Raising a lower bound a few operators at a time: 3 electrons in 6 orbitals of MgSe⁺ at 3.25 Å

MgSe⁺, with its nuclei 3.25 Å apart along z. We keep 3 electrons in 6 localized ROHF/def2-SVP orbitals of the doublet, and freeze the other 42. Filled in the mean field: 1 = σ(Mg–Se). Half filled: 2 = py(Se). Empty: 3 = sp(Mg), 4 = py(Mg), 5 = px(Mg), 6 = σ*(Mg–Se).

Let a_p and b_p remove an up and a down electron from orbital p, and E_pq = a_p†a_q + b_p†b_q. Then H = Σ h_pq E_pq + ½ Σ (pq|rs) (E_pq E_rs − δ_qr E_ps) is defined by these rounded integrals, with h_pq = h_qp and (pq|rs) = (qp|rs) = (rs|pq). Any others are set to zero. That can drop small repulsion integrals, apart from their mean field, which we add to h. With that and the rounding, this H is only a model of the active space. Energies are in millihartree.
h11 = −1110, h22 = −1117, h33 = −680, h44 = −688, h55 = −687, h66 = −957, h13 = 60, h16 = 123, h24 = 11, h36 = −30
(11|11) = 310, (11|22) = 281, (11|33) = 206, (11|44) = 213, (11|55) = 214, (11|66) = 289, (22|22) = 431, (22|33) = 139, (22|44) = 149, (22|55) = 148, (22|66) = 290, (33|33) = 285, (33|44) = 232, (33|55) = 232, (33|66) = 190, (44|44) = 256, (44|55) = 227, (44|66) = 203, (55|55) = 255, (55|66) = 204, (66|66) = 289
(12|12) = 15, (13|13) = 27, (14|14) = 24, (15|15) = 24, (16|16) = 89, (24|24) = 3, (26|26) = 14, (34|34) = 19, (35|35) = 19, (36|36) = 12, (45|45) = 14, (46|46) = 27, (56|56) = 27
(11|13) = −32, (11|16) = −27, (11|24) = −3, (11|36) = −18, (22|13) = −28, (22|16) = −102, (22|24) = −24, (22|36) = −19, (33|13) = 24, (33|16) = 46, (33|24) = 6, (33|36) = 17, (44|13) = 4, (44|16) = 51, (44|24) = 8, (44|36) = 5, (55|13) = 4, (55|16) = 50, (55|24) = 6, (55|36) = 5, (66|13) = −23, (66|16) = −39, (66|24) = −7, (66|36) = −15
(12|14) = 5, (12|26) = −13, (12|46) = 6, (13|16) = 7, (13|36) = 16, (14|23) = −2, (14|26) = 2, (14|34) = 8, (14|46) = 25, (15|35) = 8, (15|56) = 25, (16|24) = 13, (16|36) = 6, (23|46) = −2, (34|46) = 8, (35|56) = 8

E₀ is the lowest energy of this finite-basis H for 3 electrons with total spin 1/2. ⟨H⟩ is linear in the moments γ_pq = ⟨E_pq⟩ and Γ(pq|rs) = ⟨E_pq E_rs⟩ − δ_qr γ_ps, the spin-free one- and two-electron reduced density matrices (RDMs). As H is real, we can take the state to be real, with γ_pq = γ_qp and Γ(pq|rs) = Γ(rs|pq) = Γ(qp|sr). Minimizing ⟨H⟩ over all values of the moments that meet a chosen set of necessary conditions is a semidefinite program, and gives a lower bound (the variational 2-RDM method, or bootstrap).

Our operators are the excitations E_pq, the triplet excitations M_pq = √6 b_p†a_q, the singlet pairs S_pq = b_q a_p + b_p a_q, the triplet pairs T_pq = √6 a_q a_p, the hole pairs S† and T†, and c_p = √2 a_p and c†. The square roots only clear fractions. Averaging a state over all directions of its spin leaves γ and Γ unchanged, so we always do so, for trial states too. Then γ and Γ determine the averages of our operators' products. Normal ordering gives
⟨E_pq†E_rs⟩ = δ_pr γ_qs + Γ(qp|rs)
⟨S_pq†S_rs⟩ = Γ(pr|qs) + Γ(ps|qr)
⟨T_pq†T_rs⟩ = Γ(pr|qs) − Γ(ps|qr)
For holes, add 2δ_pq w_rs + 2δ_rs w_pq − δ_ps w_rq − δ_rq w_ps to each Γ(pq|rs), where w = δ − γ.

The N-representability conditions that we impose are:
- Sum rules, two for the number of electrons and one for the total spin: Σ γ_pp = 3, Σ_r Γ(pq|rr) = 2γ_pq and Σ Γ(pq|qp) = 0.
- Box bounds: 0 ≤ γ_pp ≤ 2, 0 ≤ Γ(pp|qq) ≤ 4, and any other γ is within ±1 and Γ within ±2.
- ⟨A†A⟩ ≥ 0 for each single operator A above.
- The square O†O has ⟨O†O⟩ ≥ 0 for every real combination O of the operators in a chosen basis, so that their moment matrix ⟨A†B⟩ is positive semidefinite. It has a block for each type of operator, and the constant 1 counts as type E. Complete blocks give the P (S, T), Q (S†, T†) and G (E, M) conditions.

This H is small enough to diagonalize, so we do that first. To make a trial state, we take the main kets of the exact lowest state, and optimize and round their amplitudes. This trial state, which we don't normalize, gives an upper bound. In its kets, pq creates the singlet pair a_p†b_q† + a_q†b_p†, pp creates a_p†b_p†, and a lone p creates a_p†.
ψ = 100|11 2⟩ − 30|66 2⟩ − 19|26 1⟩ − 9|36 2⟩ − 8|16 2⟩ − 8|23 1⟩ − 6|33 2⟩ − 3|44 2⟩ − 3|55 2⟩ + 2|13 2⟩ − 2|16 4⟩
Its energy is U ≈ −2514.918, and its correlation energy, counted from its first ket, is 35. The orbitals hold 1.75, 1.00, 0.03, 0.00, 0.00 and 0.21 electrons, each rounded separately. By the gap we mean U minus the lower bound, and by a gain or loss a rise or fall of the lower bound. We also solve with complete blocks beforehand, and use that bound and E₀ to judge our progress and decide when to stop.

We start from 36 operators, and add 12 by a quick search that, after each solve, takes the candidate with the highest estimated gain per operator. That gives this basis:
Complete blocks: M
Block E: 1, E13, E16, E22, E61, E66
Block S: S11, S22, S33, S44, S55, S66
The bound is then −2591.1.

At each step we look for single operators or small groups that would rule out the current minimizer, and shortlist them, mainly by cheap estimates that use ψ. We try each candidate by solving again, and keep the one that raises the bound most per operator. Those that we show or work through are picked afterwards: the winner, and a sample that favours large gains and violations. Choices are made before rounding, and ties or very near ties are broken arbitrarily. Gains, losses and computed bounds follow from the rounded gaps, so a very small gain or loss shows as zero. Moments, matrix entries, weights and other diagnostics are each rounded from unrounded values, so they can disagree in the last digits, or show as zero when small. Numbers are computed in floating point unless they are called proved. Proved bounds are rounded outwards, and the windows between them come from the printed numbers, as do percentages. By the minimizer we mean the optimal moments, taken near their analytic centre if they aren't unique.

In tables, O combines the new operators, and perhaps some already in the basis, so that its square has a negative average at the minimizer.

Steps 1 to 3, showing only what we keep:
step | gap | add | O | ⟨O†O⟩ | in ψ | gain
1 | 76.2 | E11 | E22 − 0.8 E16 + 0.6 E11 − 0.6 E61 − 1.4 | −0.48 | 0.75 | 29.2
2 | 47.0 | S16 | S16 − 0.8 S22 + 0.7 S55 | −1.3 | <0.01 | 17.2
3 | 29.82 | E24 | E24 + 0.7 E16 + 0.5 E61 | −0.27 | 0.14 | 11.42

The dual solution is a certificate: it writes ⟨H⟩ as the bound plus nonnegative terms, such as weighted squares. A term's slack is its value in ψ, so the slacks add up to the gap and show where the bound, or ψ, falls short. In a tight certificate, an operator's square can therefore have a large weight only if the operator nearly annihilates ψ. A certificate's split into squares isn't unique, so squares that we quote in different places can come from different splits. If a square averages to −v at the minimizer, forcing it up to zero should raise the bound by about kv²/2, where k is its stiffness. A new operator often gains more than that, since it allows other squares too. One extra solve gives the stiffness of every square: 1/k = gᵀ(∇²Φ)⁻¹g, where g is the gradient of that average with respect to the independent moments, and Φ = −μ Σ log det is the interior-point solver's barrier, summed over the blocks and scalar inequalities, at the central path's point with μ = gap/200.

Step 4. The gap is 18.40. We try 15 candidates, and show 6.
Terms with most slack, taking at most one from each block: the square of E22 + 0.5 E66 − 0.49 E16 − 1.81 + … with weight 160 has 4.8; the square of M16 − 0.54 M44 − 0.46 M55 + 0.36 M22 + … with weight 20 has 3.7; the square of S22 + 0.8 S33 + 0.78 S44 + 0.72 S55 + … with weight 10 has 2.0.
The off-diagonal moments that lower the minimizer's energy most, relative to ψ, are γ16 = −0.04 (0.01 in ψ; coefficient 246 in ⟨H⟩, counting every term with this moment), Γ(12|26) = 0.76 (0.32 in ψ; coefficient −26 in ⟨H⟩) and γ13 = 0.01 (0.09 in ψ; coefficient 120 in ⟨H⟩).
add | lowest eigenvector of the enlarged matrix | eigenvalue −v | eigenvector's square in ψ | k | kv²/2 | gain
E33 | 0.8 E24 + 0.3 E33 − 0.2 E13 + 0.2 E66 + … | −0.011 | 0.044 | 350 | 0.02 | 0.09
E63 | 0.7 E63 − 0.4 E22 + 0.3 E13 + 0.4 + … | −0.085 | 0.017 | 190 | 0.69 | 4.40
S12, S26 | 0.8 S26 − 0.6 S12 | −0.49 | 0.11 | 64 | 7.7 | 3.91
S13 | 0.6 S13 − 0.5 S22 + 0.4 S33 − 0.4 S16 + … | −0.14 | 0.007 | 61 | 0.60 | 3.66
S24 | 0.6 S24 − 0.5 S16 − 0.4 S22 + 0.3 S66 + … | −0.16 | 0.018 | 66 | 0.84 | 0.84
S12†, S26† | 0.8 S12† − 0.6 S26† | −0.43 | 0.11 | 57 | 5.3 | 3.07
We keep E63, which moves an electron from sp(Mg) to σ*(Mg–Se). The operator E63 − 0.4 E66 takes an electron from the combination of orbitals φ3 − 0.4φ6 (where φ_p is orbital p), which holds only 0.007 electrons. So its square averages to only 0.0091 in ψ, against 0.048 for E63 alone. The new certificate has E63 in the square of E66 + 0.94 E22 − 0.73 E63 − 2.16 + …, with weight 41.

Step 5. The gap is 14.00. We try 14 candidates, and show 11.
(a) The minimizer has Γ(16|42) = 0.11 (0.01 in ψ; coefficient 26 in ⟨H⟩) and Γ(24|63) = −0.10 (0.00 in ψ; coefficient 0 in ⟨H⟩). For A = E24, B = E13, C = E16 and D = E36,
⟨A†A⟩ = γ44 + Γ(24|42) = 0.062
⟨A†B⟩ = Γ(13|42) = 0.055, ⟨B†B⟩ = γ33 + Γ(13|31) = 0.064
⟨A†C⟩ = Γ(16|42) = 0.113, ⟨B†C⟩ = γ36 + Γ(13|61) = 0.105, ⟨C†C⟩ = γ66 + Γ(16|61) = 0.28
⟨A†D⟩ = Γ(24|63) = −0.098, ⟨B†D⟩ = Γ(13|63) = 0.000, ⟨C†D⟩ = Γ(16|63) = −0.005, ⟨D†D⟩ = γ66 + Γ(36|63) = 0.34
So O = A − 0.4B − 0.3C + 0.3D has ⟨O†O⟩ = −0.016, against 0.048 in ψ.
Adding E36 would give the enlarged matrix the lowest eigenvalue −0.020, whose eigenvector's square has stiffness 410, which suggests a gain of 0.08. It gains 0.92.
(b) The minimizer has Γ(11|36) = 0.089 (0.02 in ψ; coefficient −36 in ⟨H⟩), Γ(11|33) = 0.06, Γ(11|66) = 0.035, Γ(13|31) = −0.03, Γ(13|61) = −0.029 and Γ(16|61) = −0.025. For O = S16 − 0.8 S13,
⟨O†O⟩ = [Γ(11|66) + Γ(16|61)] + 0.64[Γ(11|33) + Γ(13|31)] − 1.6[Γ(11|36) + Γ(13|61)] = 0.010 + 0.019 − 0.096 = −0.067, against 0.0050 in ψ.
Adding S13 would give eigenvalue −0.053 and stiffness 480, so we expect 0.67. It gains 1.65.
Gains from other candidates: E12 and E62 → 2.72; E31 → 1.15; E42 → 1.17; E44 → 0.18; S12 and S26 → 3.09; S24 → 0.51; S36 → 0.53; S12† and S26† → 2.78; T16 and T24 → 0.63.
We keep S13, which takes a singlet pair from σ(Mg–Se) and sp(Mg). Since S13 takes an electron from the nearly empty sp(Mg), it nearly annihilates ψ, and its square averages to only 0.012 there. The new certificate has S13 in the square of S13 − 0.64 S16 + 0.5 S33 + 0.04 S44 + …, with weight 44, and its cross terms with S13 supply 6.4 of the coefficient 16 of Γ(14|34) in ⟨H⟩.

Step 6. The gap is 12.35. We try 13 candidates, and show 7.
Terms with most slack: the square of M16 + 0.34 M22 − 0.23 M61 − 0.22 M44 + … with weight 23 has 3.5; the square of E22 − 0.57 E16 + 0.51 E66 − 1.83 + … with weight 129 has 2.9.
Off the diagonal, the energy is lowered most by γ16 = −0.025 (0.009 in ψ; coefficient 246 in ⟨H⟩), Γ(12|26) = 0.63 (0.32 in ψ; coefficient −26 in ⟨H⟩), Γ(16|24) = −0.20 (−0.03 in ψ; coefficient 26 in ⟨H⟩) and Γ(16|44) = −0.04 (0.00 in ψ; coefficient 102 in ⟨H⟩).
The minimizer has Γ(14|62) = 0.24 (0.00 in ψ; coefficient 4 in ⟨H⟩), Γ(12|64) = −0.19 (0.00 in ψ; coefficient 12 in ⟨H⟩), Γ(11|66) = 0.06, Γ(16|61) = −0.04, Γ(22|44) = 0.03 and Γ(24|42) = 0.03. For O = T24 + 0.9 T16,
⟨O†O⟩ = [Γ(22|44) − Γ(24|42)] + 0.81[Γ(11|66) − Γ(16|61)] + 1.8[Γ(12|64) − Γ(14|62)] = 0.00 + 0.08 − 0.77 = −0.69, against 0.076 in ψ.
Adding T16 and T24 would give eigenvalue −0.38 and stiffness 5.7, so we expect 0.41. They gain 0.40.
Other candidates:
add | eigenvector | −v | in ψ | k | kv²/2 | gain
E12, E62 | 0.9 E12 − 0.5 E62 | −0.30 | 0.075 | 80 | 3.6 | 2.51
E44 | 0.7 E24 − 0.5 E16 − 0.4 E44 − 0.2 E13 + … | −0.0085 | 0.023 | 1200 | 0.04 | 0.13
S12, S26 | 0.8 S26 − 0.6 S12 | −0.31 | 0.089 | 83 | 4.0 | 2.63
S24 | 0.7 S22 − 0.7 S24 + 0.3 S16 − 0.2 S66 + … | −0.061 | 0.023 | 96 | 0.18 | 0.29
S36 | 0.7 S36 + 0.6 S22 − 0.3 S66 − 0.2 S55 + … | −0.030 | 0.0091 | 31 | 0.01 | 0.11
S12†, S26† | 0.9 S12† − 0.5 S26† | −0.31 | 0.080 | 77 | 3.7 | 2.32
We keep S12 and S26. To see why S26 and S12 go together, note that S26|26 1⟩ = −2 S12|11 2⟩ and S26|16 2⟩ = S12|11 2⟩. In ψ, |26 1⟩, |16 2⟩ and |11 2⟩ have amplitudes −19, −8 and 100, so they cancel in S26 − 0.3 S12. Its square averages to 0.045 in ψ, against 0.16 for S26 alone. The new certificate has S12 in the square of S26 − 0.58 S12, with weight 11, and its cross terms with S12 supply −13 of the coefficient −26 of Γ(12|26) in ⟨H⟩.

Step 7. The gap is 9.72. We try 18 candidates, and show 9.
The minimizer has Γ(16|24) = −0.21 (−0.03 in ψ; coefficient 26 in ⟨H⟩), Γ(46|64) = −0.029 (0.000 in ψ; coefficient 27 in ⟨H⟩), Γ(11|22) = 1.69, Γ(12|21) = −0.99, Γ(14|26) = 0.06 and Γ(44|66) = 0.029. For O = S46 + 0.2 S12,
⟨O†O⟩ = [Γ(44|66) + Γ(46|64)] + 0.04[Γ(11|22) + Γ(12|21)] + 0.4[Γ(14|26) + Γ(16|24)] = 0.000 + 0.028 − 0.060 = −0.032, against 0.030 in ψ.
Adding S46 would give eigenvalue −0.056 and stiffness 130, so we expect 0.20. It gains 0.47.
Other candidates:
add | eigenvector | −v | in ψ | k | kv²/2 | gain
E12, E62 | 0.9 E12 − 0.3 E62 | −0.15 | 0.047 | 130 | 1.5 | 0.85
E31 | 0.6 E13 − 0.4 E22 + 0.09 E31 + 0.5 + … | −0.0082 | 0.0032 | 2000 | 0.07 | 0.96
E42 | 0.6 E16 − 0.5 E24 + 0.3 E13 + 0.2 E42 + … | −0.020 | 0.036 | 790 | 0.16 | 0.89
E44 | 0.6 E24 − 0.4 E63 − 0.4 E16 − 0.4 E44 + … | −0.0057 | 0.017 | 1600 | 0.03 | 0.11
S24 | 0.6 S24 − 0.5 S22 − 0.5 S13 − 0.3 S16 + … | −0.024 | 0.0086 | 110 | 0.03 | 0.12
S34 | 0.7 S34 − 0.6 S26 + 0.4 S12 | −0.0017 | 0.033 | 180 | <0.01 | 0.00
S12†, S26† | 0.9 S12† − 0.4 S26† | −0.14 | 0.048 | 85 | 0.83 | 0.57
T12, T14, T26 | 0.8 T14 + 0.6 T26 − 0.1 T12 | −0.15 | 0.085 | 84 | 0.95 | 1.08
We keep E31, which moves an electron from σ(Mg–Se) to sp(Mg).

Step 8. The gap is 8.76. We try 17 candidates.
Terms with most slack: the square of M16 + 0.8 M66 − 0.59 M13 − 0.49 M44 + … with weight 13 has 1.9; the square of E22 − 0.65 E16 + 0.5 E66 − 1.88 + … with weight 102 has 1.4.
As a check, we then solve for each operator not yet in block E, with these gains: E12 → 0.00; E14 → 0.00; E15 → 0.00; E21 → 0.00; E23 → 0.00; E25 → 0.00; E26 → 0.00; E32 → 0.00; E33 → 0.10; E34 → 0.00; E35 → 0.00; E36 → 0.27; E41 → 0.00; E42 → 0.89; E43 → 0.00; E44 → 0.09; E45 → 0.00; E46 → 0.00; E51 → 0.00; E52 → 0.00; E53 → 0.00; E54 → 0.00; E55 → 0.02; E56 → 0.00; E62 → 0.00; E64 → 0.00; E65 → 0.00.
And for each not yet in block S: S14 → 0.16; S15 → 0.00; S23 → 0.01; S24 → 0.13; S25 → 0.00; S34 → 0.01; S35 → 0.00; S36 → 0.42; S45 → 0.00; S46 → 0.49; S56 → 0.00.
The best of these is also the best of our candidates. We keep E42, which moves an electron from py(Se) to py(Mg).

Step 9. The gap is 7.87. We try 17 candidates, and show 9.
Slack in each block or other part of the certificate, leaving out any that rounds to zero: single operators 0.5, E 1.3, M 4.1, S 2.0.
(a) The minimizer has Γ(11|24) = 0.13 (0.00 in ψ; coefficient −6 in ⟨H⟩) and Γ(12|26) = 0.42 (0.32 in ψ; coefficient −26 in ⟨H⟩). For A = S14, B = S26 and C = S12,
⟨A†A⟩ = Γ(11|44) + Γ(14|41) = 0
⟨A†B⟩ = Γ(12|46) + Γ(16|42) = 0.016, ⟨B†B⟩ = Γ(22|66) + Γ(26|62) = 0.227
⟨A†C⟩ = Γ(11|24) + Γ(12|41) = 0.054, ⟨B†C⟩ = Γ(12|26) + Γ(16|22) = 0.403, ⟨C†C⟩ = Γ(11|22) + Γ(12|21) = 0.71
So O = A + 0.7B − 0.5C has ⟨O†O⟩ = −0.025, against 0.080 in ψ.
Adding S14 would give eigenvalue −0.014 and stiffness 350, so we expect 0.03. It gains 0.14.
(b) The minimizer has Γ(12|21) = −1.00 (−0.84 in ψ; coefficient 15 in ⟨H⟩) and Γ(12|26) = 0.42 (0.32 in ψ; coefficient −26 in ⟨H⟩). For A = S12† and B = S26†,
⟨A†A⟩ = 2 − γ11 − γ22 + Γ(11|22) + Γ(12|21) = 0.01
⟨A†B⟩ = −γ16 + Γ(12|26) + Γ(16|22) = 0.44, ⟨B†B⟩ = 2 − γ22 − γ66 + Γ(22|66) + Γ(26|62) = 1.01
So O = A − 0.4B has ⟨O†O⟩ = −0.18, against 0.057 in ψ.
Adding S12† and S26† would give eigenvalue −0.16 and stiffness 140, so we expect 1.8. They gain 1.14.
(c) The minimizer has Γ(12|21) = −1.00 (−0.84 in ψ; coefficient 15 in ⟨H⟩), Γ(12|12) = −0.17 (0.00 in ψ; coefficient 15 in ⟨H⟩), Γ(12|26) = 0.42 (0.32 in ψ; coefficient −26 in ⟨H⟩), γ11 = 1.71, γ22 = 1.00, Γ(12|62) = 0.01 and Γ(26|62) = 0.03. For O = E12 − 0.3 E62 + 0.2 E21,
⟨O†O⟩ = [γ22 + Γ(12|21)] + 0.09[γ22 + Γ(26|62)] + 0.04[γ11 + Γ(12|21)] − 0.6Γ(12|26) + 0.4Γ(12|12) − 0.12Γ(12|62) = 0.00 + 0.09 + 0.03 − 0.25 − 0.07 + 0.00 = −0.20, against 0.090 in ψ.
Adding E12, E21 and E62 would give eigenvalue −0.18 and stiffness 200, so we expect 3.2. They gain 1.64, though none of them helps alone.
Gains from other candidates: E12 and E62 → 1.17; E12, E62 and E64 → 1.96; S24 → 0.20; S36 → 0.39; S46 → 0.59; T13 and T16 → 0.57.
We keep E12, E62 and E64. Note that E12|26 1⟩ = −E62|11 2⟩ and E12|16 2⟩ = −E62|11 2⟩. In ψ, |26 1⟩, |16 2⟩ and |11 2⟩ have amplitudes −19, −8 and 100, so they cancel in E12 − 0.27 E62. Its square averages to 0.056 in ψ, against 0.16 for E12 alone. The new certificate has E62 in the square of E12 + 0.97 E64 − 0.38 E62, with weight 11, and its cross terms with E62 supply −8.2 of the coefficient −26 of Γ(12|26) in ⟨H⟩.

Step 10. The gap is 5.91. We try 24 candidates, and show 9.
Terms with most slack: the square of S22 + 0.32 S33 + 0.32 S66 + 0.26 S11 + … with weight 18 has 1.2; the square of M16 + 0.84 M66 − 0.83 M13 − 0.76 M55 + … with weight 8.5 has 0.9.
Off the diagonal, the energy is lowered most by γ16 = −0.010 (0.009 in ψ; coefficient 246 in ⟨H⟩), Γ(12|12) = −0.21 (0.00 in ψ; coefficient 15 in ⟨H⟩), Γ(16|33) = −0.030 (−0.009 in ψ; coefficient 92 in ⟨H⟩) and Γ(12|26) = 0.37 (0.32 in ψ; coefficient −26 in ⟨H⟩).
The minimizer has Γ(12|12) = −0.21 (0.00 in ψ; coefficient 15 in ⟨H⟩), γ11 = 1.72, γ22 = 1.01, Γ(11|11) = 1.65 and Γ(22|22) = 0.03. For O = S22† + 0.6 S11†,
⟨O†O⟩ = [4 − 4γ22 + 2Γ(22|22)] + 0.36[4 − 4γ11 + 2Γ(11|11)] + 2.4Γ(12|12) = 0.02 + 0.15 − 0.50 = −0.33, against 0.14 in ψ.
Adding S11† and S22† would give eigenvalue −0.26 and stiffness 20, so we expect 0.68. They gain 0.80.
Other candidates:
add | eigenvector | −v | in ψ | k | kv²/2 | gain
E21 | 0.8 E12 + 0.4 E64 − 0.3 E62 + 0.2 E21 | −0.049 | 0.084 | 310 | 0.37 | 0.56
E21, E26 | 0.7 E12 − 0.5 E26 + 0.4 E21 + 0.3 E64 + … | −0.080 | 0.070 | 220 | 0.70 | 0.95
E33 | 0.5 E33 − 0.5 E22 + 0.4 E16 + 0.4 E66 + … | −0.0081 | 0.0024 | 1800 | 0.06 | 0.19
E43 | 0.8 E12 + 0.5 E43 − 0.3 E62 + … | −0.021 | 0.044 | 220 | 0.05 | 0.14
S23 | 0.9 S26 − 0.4 S23 − 0.3 S12 | −0.0067 | 0.025 | 310 | 0.01 | 0.02
S24 | 0.7 S24 − 0.4 S16 + 0.4 S66 − 0.4 S13 + … | −0.059 | 0.0014 | 130 | 0.23 | 0.30
S46 | 0.7 S46 + 0.6 S26 − 0.2 S12 | −0.0070 | 0.018 | 320 | 0.01 | 0.05
S11†, S22†, S66† | 0.8 S22† + 0.6 S11† + 0.1 S66† | −0.32 | 0.039 | 21 | 1.1 | 1.03
We keep E21, which moves an electron from σ(Mg–Se) to py(Se).

Step 11. The gap is 5.35. We try 23 candidates, and show 10.
Slack by part: single operators 0.1, E 1.9, M 2.3, S 1.1.
(a) The minimizer has Γ(12|12) = −0.15 (0.00 in ψ; coefficient 15 in ⟨H⟩) and Γ(12|26) = 0.36 (0.32 in ψ; coefficient −26 in ⟨H⟩). For A = E12, B = E26, C = E21 and D = E62,
⟨A†A⟩ = γ22 + Γ(12|21) = 0.162
⟨A†B⟩ = Γ(12|62) = −0.001, ⟨B†B⟩ = γ66 + Γ(26|62) = 0.150
⟨A†C⟩ = Γ(12|12) = −0.145, ⟨B†C⟩ = γ16 + Γ(12|26) = 0.355, ⟨C†C⟩ = γ11 + Γ(12|21) = 0.87
⟨A†D⟩ = Γ(12|26) = 0.361, ⟨B†D⟩ = Γ(26|26) = 0.046, ⟨C†D⟩ = Γ(12|62) = 0.00, ⟨D†D⟩ = γ22 + Γ(26|62) = 0.94
So O = A − B + 0.5C − 0.3D has ⟨O†O⟩ = −0.073, against 0.11 in ψ.
Adding E26 would give eigenvalue −0.032 and stiffness 560, so we expect 0.29. It gains 0.39.
(b) The minimizer has Γ(12|41) = −0.05 (0.01 in ψ; coefficient 10 in ⟨H⟩) and Γ(16|42) = 0.031 (0.010 in ψ; coefficient 26 in ⟨H⟩). For A = S14, B = S26 and C = S12,
⟨A†A⟩ = Γ(11|44) + Γ(14|41) = 0
⟨A†B⟩ = Γ(12|46) + Γ(16|42) = 0.031, ⟨B†B⟩ = Γ(22|66) + Γ(26|62) = 0.149
⟨A†C⟩ = Γ(11|24) + Γ(12|41) = 0.002, ⟨B†C⟩ = Γ(12|26) + Γ(16|22) = 0.364, ⟨C†C⟩ = Γ(11|22) + Γ(12|21) = 0.89
So O = A − 0.9B + 0.4C has ⟨O†O⟩ = −0.053, against 0.034 in ψ.
Adding S14 would give eigenvalue −0.028 and stiffness 540, so we expect 0.21. It gains 0.32.
Gains from other candidates: E14 → 0.30; S23 → 0.02; S36 → 0.39; S46 → 0.06; S11† and S22† → 0.40; S11†, S22† and S66† → 0.56; T13 and T16 → 0.32; T13, T16 and T24 → 0.42.
We keep E26, which moves an electron from σ*(Mg–Se) to py(Se). Note that E26|26 1⟩ = −2 E21|11 2⟩ and E26|16 2⟩ = E21|11 2⟩. In ψ, |26 1⟩, |16 2⟩ and |11 2⟩ have amplitudes −19, −8 and 100, so they cancel in E26 − 0.3 E21. Its square averages to 0.046 in ψ, against 0.16 for E26 alone. The new certificate has E26 in the square of E12 − 0.9 E26 + 0.46 E21 − 0.35 E62 + …, with weight 8.7, and its cross terms with E26 supply −7.2 of the coefficient −26 of Γ(12|26) in ⟨H⟩.

Step 12. The gap is 4.96. We try 22 candidates, and show 11.
(a) The minimizer has Γ(12|41) = −0.069 (0.01 in ψ; coefficient 10 in ⟨H⟩), γ22 = 1.00, γ24 = 0.018, γ44 = 0.012, Γ(12|21) = −0.84 and Γ(14|41) = −0.010. For O = E14 + 0.3 E12,
⟨O†O⟩ = [γ44 + Γ(14|41)] + 0.09[γ22 + Γ(12|21)] + 0.6[γ24 + Γ(12|41)] = 0.0020 + 0.0144 − 0.0306 = −0.0142, against 0.019 in ψ.
Adding E14 would give eigenvalue −0.059 and stiffness 93, so we expect 0.16. It gains 0.29.
(b) The minimizer has Γ(12|41) = −0.07 (0.01 in ψ; coefficient 10 in ⟨H⟩) and Γ(16|42) = 0.035 (0.010 in ψ; coefficient 26 in ⟨H⟩). For A = S14, B = S26 and C = S12,
⟨A†A⟩ = Γ(11|44) + Γ(14|41) = 0
⟨A†B⟩ = Γ(12|46) + Γ(16|42) = 0.030, ⟨B†B⟩ = Γ(22|66) + Γ(26|62) = 0.139
⟨A†C⟩ = Γ(11|24) + Γ(12|41) = 0.002, ⟨B†C⟩ = Γ(12|26) + Γ(16|22) = 0.355, ⟨C†C⟩ = Γ(11|22) + Γ(12|21) = 0.91
So O = A − 0.9B + 0.4C has ⟨O†O⟩ = −0.050, against 0.034 in ψ.
Adding S14 would give eigenvalue −0.027 and stiffness 560, so we expect 0.20. It gains 0.30.
(c) The minimizer has Γ(26|46) = −0.014 (0.000 in ψ; coefficient 0 in ⟨H⟩), Γ(12|14) = −0.037 (0.00 in ψ; coefficient 10 in ⟨H⟩), Γ(11|11) = 1.62, Γ(16|16) = −0.523, Γ(22|44) = 0.000, Γ(24|42) = 0.000 and Γ(66|66) = 0.186. For O = S24 + 0.7 S66 + 0.2 S11,
⟨O†O⟩ = [Γ(22|44) + Γ(24|42)] + 0.98Γ(66|66) + 0.08Γ(11|11) + 2.8Γ(26|46) + 0.8Γ(12|14) + 0.56Γ(16|16) = 0.000 + 0.182 + 0.130 − 0.039 − 0.030 − 0.293 = −0.050, against 0.0011 in ψ.
Adding S24 would give eigenvalue −0.044 and stiffness 230, so we expect 0.22. It gains 0.35.
Gains from other candidates: E32 → 0.15; E33 → 0.12; E36 → 0.32; E44 → 0.10; S34 → 0.10; S11† and S22† → 0.10; S11†, S22† and S66† → 0.21; T13 and T16 → 0.19.
We keep S24, which takes a singlet pair from py(Se) and py(Mg). Since S24 takes an electron from the nearly empty py(Mg), it nearly annihilates ψ, and its square averages to only 0.0008 there. The new certificate has S24 in the square of S24 + 0.92 S44 + 0.44 S66 + 0.3 S16 + …, with weight 8.1, and its cross terms with S24 supply 4.8 of the coefficient 12 of Γ(12|64) in ⟨H⟩.

Step 13. The gap is 4.61. We try 22 candidates, and show 9.
add | eigenvector | −v | in ψ | k | kv²/2 | gain
E14 | 0.7 E14 + 0.6 E12 − 0.2 E62 + 0.2 E64 + … | −0.048 | 0.023 | 120 | 0.14 | 0.25
E34 | 0.6 E34 + 0.6 E26 − 0.4 E12 − 0.3 E21 + … | −0.011 | 0.030 | 410 | 0.02 | 0.07
S36 | 0.7 S36 − 0.4 S66 − 0.4 S24 + 0.3 S16 + … | −0.019 | 0.0026 | 75 | 0.01 | 0.29
E36 | 0.6 E63 − 0.4 E66 − 0.3 E24 − 0.1 E36 + … | −0.0036 | 0.0019 | 6600 | 0.04 | 0.29
E46 | 0.7 E64 + 0.5 E12 − 0.3 E26 − 0.1 E46 + … | −0.0023 | 0.020 | 3300 | 0.01 | 0.03
S14 | 0.7 S14 − 0.7 S26 + 0.2 S12 | −0.024 | 0.015 | 590 | 0.17 | 0.25
S34 | 0.8 S34 − 0.6 S26 + 0.2 S12 | −0.0075 | 0.014 | 220 | 0.01 | 0.10
S46 | 0.8 S46 + 0.6 S26 − 0.2 S12 | −0.0076 | 0.016 | 350 | 0.01 | 0.06
S11†, S22†, S66† | 0.8 S22† + 0.6 S11† + 0.2 S66† | −0.12 | 0.033 | 23 | 0.17 | 0.19
We keep S36, which takes a singlet pair from sp(Mg) and σ*(Mg–Se). The operator S36 − 0.4 S66 takes an electron from the combination of orbitals φ3 − 0.4φ6, which holds only 0.007 electrons. So its square averages to only 0.0030 in ψ, against 0.027 for S36 alone. The new certificate has S36 in the square of S36 − 0.47 S66 + 0.18 S16 + 0.08 S13 + …, with weight 45, and its cross terms with S36 supply 6.7 of the coefficient 32 of Γ(13|36) in ⟨H⟩.

Steps 14 to 17, showing only what we keep:
step | gap | add | O | ⟨O†O⟩ | in ψ | gain
14 | 4.32 | S14 | S14 − 0.9 S26 + 0.3 S12 | −0.046 | 0.028 | 0.30
15 | 4.02 | S46 | S14 + S46 | −0.025 | 0.0007 | 0.28
16 | 3.74 | E36 | E24 − 0.9 E63 + 0.3 E66 − 0.2 E16 + 0.2 E36 | −0.0036 | 0.0072 | 0.24
17 | 3.50 | E32 | E64 + 0.4 E12 − 0.1 E62 − 0.08 E32 | −0.0045 | 0.0094 | 0.15

With 20 operators added, the bound is −2518.27 and the gap is 3.35. We stop here to keep the program small.

To judge what completing one block would gain, we can add up kv²/2 over the negative eigenvectors that it would have at the last minimizer:
block | lowest eigenvalue | Σ kv²/2 | gain
E | −0.024 | 0.09 | 0.32
S | −0.015 | 0.04 | 0.25
S† | −0.15 | 0.25 | 0.26
T | −0.022 | 0.08 | 0.59
T† | 0.082 | 0 | 0.00
Completing every block, which gives all of P, Q and G, would leave a gap of 2.126. Adding the T1 and T2 conditions as well, ⟨O†O + OO†⟩ ≥ 0 for every cubic O, would leave 0.355.

A cheaper search takes the candidate with the highest score per operator at each step, without trying the others. Let −v be the lowest eigenvalue that the candidate's block would have at the minimizer, and s the average in ψ of that eigenvector's square. To offset the factors √6, we divide the violations in blocks M, T and T† by 3 before comparing them. From the same start, each score picks up to 13 operators, and stops sooner if it finds no candidate that fits. These are its picks, and the gap after each:
By the violation v: S16 → 55.7; E24 → 48.1; E33 → 38.6; S12 and S26 → 31.6; E63 → 23.56; S24 → 21.86; E55 → 18.23; E44 → 10.40; E12 and E62 → 9.46; S11† and S22† → 9.05.
By the relative violation v/(v + s): S13 → 62.9; E24 → 57.7; S16 → 40.8; S36 → 34.3; E44 → 29.87; E55 → 26.00; E63 → 21.83; E33 → 12.03; S24 → 11.65; E31 → 10.68; T15 and T35 → 10.63; T56 → 10.61.
By their product v²/(v + s): S16 → 55.7; E24 → 48.1; E33 → 38.6; S12 and S26 → 31.6; E63 → 23.56; S24 → 21.86; E55 → 18.23; E44 → 10.40; E12 and E62 → 9.46; S11† and S22† → 9.05.
The search above left 5.35 after 13 operators.

The sum-of-squares certificate for the conditions that we chose, rounded to rational numbers and verified in exact arithmetic, proves E₀ ≥ −2518.28. These are some of its main squares:
weight | operator | slack
124 | E22 − 0.75 E16 + 0.44 E66 − 1.73 + … | 0.41
24 | E63 − 0.67 E66 + 0.4 E16 + 0.76 + … | 0.06
21 | E64 + 0.76 E12 − 0.52 E26 + 0.25 E21 + … | 0.80
16 | M55 − 0.71 M16 + 0.26 M33 + 0.2 M61 + … | 0.34
15 | E13 − 0.49 E11 + 0.43 E16 + 0.84 + … | 0.04
4.9 | M16 − 0.29 M61 + 0.16 M11 + 0.15 M22 + … | 0.19

With the trial state, we have proved −2518.28 ≤ E₀ ≤ −2514.91, a window of 3.37, or 10% of ψ's correlation energy. Our earlier diagonalization gave E₀ ≈ −2515.19, so the lower bound is off by 3.09 and the upper by 0.28.